Entropy of the five-colouring problem on a two-dimensional net with coordination 5

The infinite net has sites A, B, C and D in each cell (x,y). The bonds are A–B, A–C, A–D, A–D(0,−1), A–D(−1,−1), B–C(1,0), B–C(0,−1), B–C(1,−1), B–D, C–D and their translates, where a bare letter means cell 0. Each site has one of the colours a, b, c, d, e, and δᵢⱼ is 1 for equal colours and 0 otherwise. The Boltzmann weight has a factor (1 − δᵢⱼ) for each bond. Z sums these weights on a box of N sites with free boundaries. Bound p = lim (ln Z)/N, the entropy per site.

Bounds are rounded outwards (lower ones down, upper ones up). Gaps and percentages come from the printed numbers.

Label sublattices by x − y mod 3, and give the states a, b, c, d, e independent probabilities (0, 0, 0, 0, 1) on A₀, B₁ and C₁; (0, 0, 0, 1, 0) on A₁; (0, 0, 0, 1/2, 1/2) on A₂; (0, 0, 1/2, 1/2, 0) on B₀ and C₀; (1/2, 1/2, 0, 0, 0) on B₂, C₂ and D₀; (1/3, 1/3, 1/3, 0, 0) on D₁; (0, 0, 1, 0, 0) on D₂, which breaks no exclusion. No state has an entropy above p, so p ≥ 0.4381.

Order the sites by y, then x, then letter, and write the weight as a product of one factor W per site, which depends on that site and on a few earlier ones, its shield. Summing over the last site turns its W into a number R(shield), and so on backwards, so each site multiplies Z by between min R and max R. Moving a positive factor from some sites in one W to their translates in another leaves p unchanged, and can make R more even. Each site is numbered 0, and its shield 1, 2, … is the first k of its list, but always includes those before the semicolon, with which it interacts.
A: D(0,−1), D(−1,−1); B(−1,0), C(1,−1), C(0,−1), D(−1,0), C(−1,0), D(1,−1)
B: A, C(1,−1), C(0,−1); D(−1,0), D(1,−1), D(0,−1), B(−1,0), C(2,−1)
C: A, B(−1,0); B, C(−1,0), D(−1,0), D(−2,0), D(1,−1), D(0,−1)
D: C, B, A; D(−1,0), D(1,−1), D(0,−1), C(2,−1), C(1,−1)
Shield states are listed up to permuting the colours. States that break an exclusion within the shield cannot occur, and are left out.

With nothing moved, only the sites that interact with site 0 matter.
A: W = (1 − δ₀₁)(1 − δ₀₂), so R(aa) = 4, R(ab) = 3.
B: W = (1 − δ₀₁)(1 − δ₀₂)(1 − δ₀₃), so R(aaa) = 4, R(aab) = R(aba) = R(abb) = 3, R(abc) = 2.
C: W = (1 − δ₀₁)(1 − δ₀₂), so R(aa) = 4, R(ab) = 3.
D: With the exclusion already obeyed on 1–3 and 2–3, W = (1 − δ₀₁)(1 − δ₀₂)(1 − δ₀₃), so R(aab) = 3, R(abc) = 2.
Hence 3 × 2 × 3 × 2 ≤ e^(4p) ≤ 4 × 4 × 4 × 3, and 0.895 ≤ p ≤ 1.315.

At k = 3, move factors from 1,2 of C to 0,3 of A and 1,2 of D to 0,3 of C.
A: W = (1 − δ₀₁)(1 − δ₀₂) · (4/3)^δ₀₃, so R(aaa) = 4, R(aab) = 4/3 + 3 = 13/3, R(aba) = R(abb) = 3, R(abc) = 4/3 + 2 = 10/3.
B: W = (1 − δ₀₁)(1 − δ₀₂)(1 − δ₀₃), so R(aaa) = 4, R(aab) = R(aba) = R(abb) = 3, R(abc) = 2.
C: With the exclusion already obeyed on 1–3, W = (1 − δ₀₁)(1 − δ₀₂) · (3/4)^δ₁₂ · (3/2)^δ₀₃, so R(aab) = 9/8 + 3×3/4 = 27/8, R(abb) = 3, R(abc) = 3/2 + 2 = 7/2.
D: With the exclusion already obeyed on 1–3 and 2–3, W = (1 − δ₀₁)(1 − δ₀₂)(1 − δ₀₃) · (2/3)^δ₁₂, and R = 3×2/3 = 2 always.
Hence 3 × 2 × 3 × 2 ≤ e^(4p) ≤ 13/3 × 4 × 7/2 × 2, and 0.895 ≤ p ≤ 1.200.

At k = 4, move factors from 1,2 of A to 0,4 of D; 2,3 of B to 0,4 of C; 1,2 of C to 0,3 of A and 1,2 of D to 0,3 of C.
A: W = (1 − δ₀₁)(1 − δ₀₂) · (3/4)^(−δ₀₃ + δ₁₂), so R(aaba) = R(aabb) = R(aabc) = 1 + 3×3/4 = 13/4, R(abca) = R(abcb) = R(abcc) = R(abcd) = 4/3 + 2 = 10/3, and otherwise R = 3.
B: W = (1 − δ₀₁)(1 − δ₀₂)(1 − δ₀₃) · (3/4)^δ₂₃, so R(abba) = R(abbb) = R(abbc) = 3×3/4 = 9/4, R(abca) = R(abcb) = R(abcc) = R(abcd) = 2, and otherwise R = 3.
C: With the exclusion already obeyed on 1–3, W = (1 − δ₀₁)(1 − δ₀₂) · (4/3)^(δ₀₄ − δ₁₂) · (3/2)^δ₀₃, so R(aaba) = 27/8, R(aabb) = 15/4, R(aabc) = 29/8, R(abba) = R(abbb) = 3, R(abbc) = 10/3, R(abca) = R(abcb) = 7/2, R(abcc) = 2 + 2 = 4, R(abcd) = 23/6.
D: With the exclusion already obeyed on 1–3 and 2–3, W = (1 − δ₀₁)(1 − δ₀₂)(1 − δ₀₃) · (4/3)^δ₀₄ · (2/3)^δ₁₂, so R(aabc) = 8/9 + 2×2/3 = 20/9, R(abcd) = 4/3 + 1 = 7/3, and otherwise R = 2.
Hence 3 × 2 × 3 × 2 ≤ e^(4p) ≤ 10/3 × 3 × 4 × 7/3, and 0.895 ≤ p ≤ 1.135.

Next, arbitrary moved factors are optimized for each side separately, the lower one by a local search. The upper bound is then the Markov entropy decomposition, which replaces the entropy per site by that of a site given its shield. Gaps are relative to Δ ≈ 1.02, the midpoint of the best bounds.
k | shield states | p ≥ | p ≤ | gap/Δ | time
2 | 11 | 0.895 | 1.315 | 41% | 0.1 s
3 | 15 | 0.895 | 1.197 | 30% | 0.1 s
4 | 47 | 0.895 | 1.108 | 21% | 0.1 s
5 | 111 | 0.954 | 1.051 | 9.5% | 0.1 s
6 | 344 | 0.977 | 1.041 | 6.3% | 0.2 s
7 | 1,322 | 0.998 | 1.036 | 3.7% | 0.6 s
8 | 4,864 | 1.002 | 1.028 | 2.5% | 6 s

The Bethe approximation, 1.0516, lies 2.3% of Δ above the best upper bound. At k = 6, the upper bound is 1.315 with nothing moved, no better with one-site factors, 1.062 with pairs, 1.045 with triples and 1.041 with four-site factors, as with all factors.